Do the charges −1, −0.95 and 1.2 bind at masses 1, 0.8 and ∞?

In the 3D continuum (ħ = 1), three particles with masses 1, 0.8 and ∞ and charges −1, −0.95 and 1.2 have
H = p₁²/2 + 5p₂²/8 + 0.95/r₁₂ − 1.2/r₁₃ − 1.14/r₂₃.
E is the bottom of the spectrum, with particle 3 fixed.

Final and intermediate bounds are rounded outwards (lower ones down, upper ones up), with their coefficients rounded in the safe direction. Percentages come from the printed numbers.

1. The threshold. The atom 13 has reduced mass 1 and energy −0.72 and the atom 23 has reduced mass 0.8 and energy −0.51984, so binding means E < −0.72. Far away, particle 2 feels −0.19/r, which guarantees some binding but not how much.

2. One exponential. Any state's mean energy bounds E from above. Put r₁₂ = x + y, r₁₃ = x + z, r₂₃ = y + z, with volume r₁₂r₁₃r₂₃ dx dy dz. For the weight exp(−αx − βy − γz), let Π = αβγ. In units of 1/Π³, the overlap (the integral of 1) is 2(α + β + γ)(αβ + αγ + βγ) − 4Π, and the integral of 1/r₁₂ is 2α²β² + (α + β + γ)Π. By parts, ψ = e^(−F) has ⟨p²⟩ = ⟨∇²F⟩/2. Between two exponentials with exponents a, b and a′, b′ at a particle, its p² gives (a + b)(a′ + b′) − (ab′ + a′b)(1 − cos θ), with θ the angle there, and the integral of 1 − cos θ₁ is 4α²(β + γ). Take ψ = exp(r₁₂/2 − 4r₁₃ − 2r₂₃).
ψ² has (α, β, γ) = (7, 3, 12), Π = 252 and overlap 2·22·141 − 4·252 = 5196. 1/r₁₂ gives 2·21² + 5544 = 6426, 1/r₁₃ gives 2·84² + 5544 = 19656 and 1/r₂₃ gives 2·36² + 5544 = 8136.
Then p₁² gives −(1/2)·6426 + 4·19656 = 75411 and p₂² gives −(1/2)·6426 + 2·8136 = 13059. The kinetic energy is (1/2)·75411 + (5/8)·13059 = 366939/8 and the net attraction is −0.95·6426 + 1.2·19656 + 1.14·8136 = 26757.54.
Multiplying the exponents by λ gives ⟨H⟩ ≤ 8.8275λ² − 5.1496λ. At λ ≈ 0.2917, E ≤ −5.1496²/(4·8.8275) ≤ −0.7510. That is 4.3% below −0.72.

3. Two exponentials. Take ψ = φ + χ/2, with φ = exp(r₁₂ − 4r₁₃ − 4r₂₃) and χ = exp(−5r₁₃ − r₂₃).
φ² has (α, β, γ) = (6, 6, 16), Π = 576 and overlap 2·28·228 − 4·576 = 10464. 1/r₁₂ gives 2·36² + 16128 = 18720, 1/r₁₃ gives 2·96² + 16128 = 34560 and 1/r₂₃ gives 2·96² + 16128 = 34560.
Then p₁² gives −18720 + 4·34560 = 119520 and p₂² gives −18720 + 4·34560 = 119520. The kinetic energy is (1/2)·119520 + (5/8)·119520 = 134460 and the net attraction is −0.95·18720 + 1.2·34560 + 1.14·34560 = 63086.4.
φχ has (α, β, γ) = (8, 4, 14), Π = 448 and overlap 2·26·200 − 4·448 = 8608. 1/r₁₂ gives 2·32² + 11648 = 13696, 1/r₁₃ gives 2·112² + 11648 = 36736 and 1/r₂₃ gives 2·56² + 11648 = 17920. The three 1 − cos θ give 4608, 1408 and 9408.
Then p₁² gives 15·8608 + 5·4608 = 152160 and p₂² gives 3·8608 + 1408 = 27232. The kinetic energy is (1/2)·152160 + (5/8)·27232 = 93100 and the net attraction is −0.95·13696 + 1.2·36736 + 1.14·17920 = 51500.8.
χ² has (α, β, γ) = (10, 2, 12), Π = 240 and overlap 2·24·164 − 4·240 = 6912. 1/r₁₂ gives 2·20² + 5760 = 6560, 1/r₁₃ gives 2·120² + 5760 = 34560 and 1/r₂₃ gives 2·24² + 5760 = 6912.
Then p₁² gives 5·34560 = 172800 and p₂² gives 6912. The kinetic energy is (1/2)·172800 + (5/8)·6912 = 90720 and the net attraction is −0.95·6560 + 1.2·34560 + 1.14·6912 = 43119.68.
Relative to φ², the other two have the weights (9/7)³ = 729/343 and (1/4)·(12/5)³ = 3.456. The sums are about 52647.0 for the norm, 645860 for the kinetic energy and 321566 for the attraction.
Multiplying the exponents by λ gives ⟨H⟩ ≤ 12.268λ² − 6.1079λ. At λ ≈ 0.2489, E ≤ −6.1079²/(4·12.268) ≤ −0.7602.

4. Bazley's lower bound. Without 0.95/r₁₂ the ground state is exp(−1.2r₁₃ − 0.912r₂₃), at −0.72 − 0.51984 = −1.23984, and the next level is 0.38988 higher. The bare ground state has ⟨r₁₂⟩ = 3/2.4 + 3/1.824 − (3·1.2² + 7·1.2·0.912 + 3·0.912²)/(2·2.112³) ≤ 2.127, so by Cauchy–Schwarz 0.95/r₁₂ is at least 0.95/2.127 times its projector. That lifts this one state and leaves the next level where it is.
E ≥ −1.23984 + min(0.95/2.127, 0.38988) ≥ −0.8500.

Result: −0.8500 ≤ E ≤ −0.7602. The system is bound by at least 0.7602 − 0.72 = 0.0402, or about 5.6% of the atom's binding energy. A large basis gives −0.7630 (uncertified), so the proof finds about 93% of the binding.
Step 3's state has ⟨1/r₁₂⟩ ≤ 0.334, ⟨1/r₁₃⟩ ≈ 1.10 and ⟨1/r₂₃⟩ ≈ 0.456. So it stays below −0.72 while the coefficient of 1/r₁₂ is under 0.95 + 0.0402/0.334 ≥ 1.07.

Second case. Three particles with masses 1, 0.8 and ∞ and charges −1, −1.05 and 1.2 have
H = p₁²/2 + 5p₂²/8 + 1.05/r₁₂ − 1.2/r₁₃ − 1.26/r₂₃.

1. The threshold. The atom 13 has reduced mass 1 and energy −0.72 and the atom 23 has reduced mass 0.8 and energy −0.63504, so binding means E < −0.72. Far away, particle 2 feels −0.21/r, which guarantees some binding but not how much.

2. One exponential. Take ψ = exp(r₁₂/2 − 3r₁₃ − 2r₂₃).
ψ² has (α, β, γ) = (5, 3, 10), Π = 150 and overlap 2·18·95 − 4·150 = 2820. 1/r₁₂ gives 2·15² + 2700 = 3150, 1/r₁₃ gives 2·50² + 2700 = 7700 and 1/r₂₃ gives 2·30² + 2700 = 4500.
Then p₁² gives −(1/2)·3150 + 3·7700 = 21525 and p₂² gives −(1/2)·3150 + 2·4500 = 7425. The kinetic energy is (1/2)·21525 + (5/8)·7425 = 123225/8 and the net attraction is −1.05·3150 + 1.2·7700 + 1.26·4500 = 23205/2.
Multiplying the exponents by λ gives ⟨H⟩ ≤ 5.4622λ² − 4.1143λ. At λ ≈ 0.3766, E ≤ −4.1143²/(4·5.4622) ≤ −0.7747. That is 7.6% below −0.72.

3. Two exponentials. Take ψ = φ + 2χ/3, with φ = exp(2r₁₂ − 6r₁₃ − 7r₂₃) and χ = exp(−8r₁₃ − 2r₂₃).
φ² has (α, β, γ) = (8, 10, 26), Π = 2080 and overlap 2·44·548 − 4·2080 = 39904. 1/r₁₂ gives 2·80² + 91520 = 104320, 1/r₁₃ gives 2·208² + 91520 = 178048 and 1/r₂₃ gives 2·260² + 91520 = 226720.
Then p₁² gives −2·104320 + 6·178048 = 859648 and p₂² gives −2·104320 + 7·226720 = 1378400. The kinetic energy is (1/2)·859648 + (5/8)·1378400 = 1291324 and the net attraction is −1.05·104320 + 1.2·178048 + 1.26·226720 = 389788.8.
φχ has (α, β, γ) = (12, 7, 23), Π = 1932 and overlap 2·42·521 − 4·1932 = 36036. 1/r₁₂ gives 2·84² + 81144 = 95256, 1/r₁₃ gives 2·276² + 81144 = 233496 and 1/r₂₃ gives 2·161² + 81144 = 132986. The three 1 − cos θ give 17280, 6860 and 40204.
Then p₁² gives 32·36036 + 16·17280 = 1429632 and p₂² gives 10·36036 + 4·6860 = 387800. The kinetic energy is (1/2)·1429632 + (5/8)·387800 = 957191 and the net attraction is −1.05·95256 + 1.2·233496 + 1.26·132986 = 347738.76.
χ² has (α, β, γ) = (16, 4, 20), Π = 1280 and overlap 2·40·464 − 4·1280 = 32000. 1/r₁₂ gives 2·64² + 51200 = 59392, 1/r₁₃ gives 2·320² + 51200 = 256000 and 1/r₂₃ gives 2·80² + 51200 = 64000.
Then p₁² gives 8·256000 = 2048000 and p₂² gives 2·64000 = 128000. The kinetic energy is (1/2)·2048000 + (5/8)·128000 = 1104000 and the net attraction is −1.05·59392 + 1.2·256000 + 1.26·64000 = 325478.4.
Relative to φ², the other two have the weights (4/3)·(520/483)³ ≈ 1.663824 and (4/9)·(13/8)³ ≈ 1.907118. The sums are about 160889 for the norm, 4989380 for the kinetic energy and 1589090 for the attraction.
Multiplying the exponents by λ gives ⟨H⟩ ≤ 31.012λ² − 9.8769λ. At λ ≈ 0.1592, E ≤ −9.8769²/(4·31.012) ≤ −0.7864.

4. Bazley's lower bound. Without 1.05/r₁₂ the ground state is exp(−1.2r₁₃ − 1.008r₂₃), at −0.72 − 0.63504 = −1.35504, and the next level is 0.47628 higher. The bare ground state has ⟨r₁₂⟩ = 3/2.4 + 3/2.016 − (3·1.2² + 7·1.2·1.008 + 3·1.008²)/(2·2.208³) ≤ 2.003, so by Cauchy–Schwarz 1.05/r₁₂ is at least 1.05/2.003 times its projector.
E ≥ −1.35504 + min(1.05/2.003, 0.47628) ≥ −0.8788.

Result: −0.8788 ≤ E ≤ −0.7864. The system is bound by at least 0.7864 − 0.72 = 0.0664, or about 9.2% of the atom's binding energy. A large basis gives −0.7910 (uncertified), so the proof finds about 94% of the binding.
Step 3's state has ⟨1/r₁₂⟩ ≤ 0.373, ⟨1/r₁₃⟩ ≈ 1.04 and ⟨1/r₂₃⟩ ≈ 0.564. So it stays below −0.72 while the coefficient of 1/r₁₂ is under 1.05 + 0.0664/0.373 ≥ 1.22.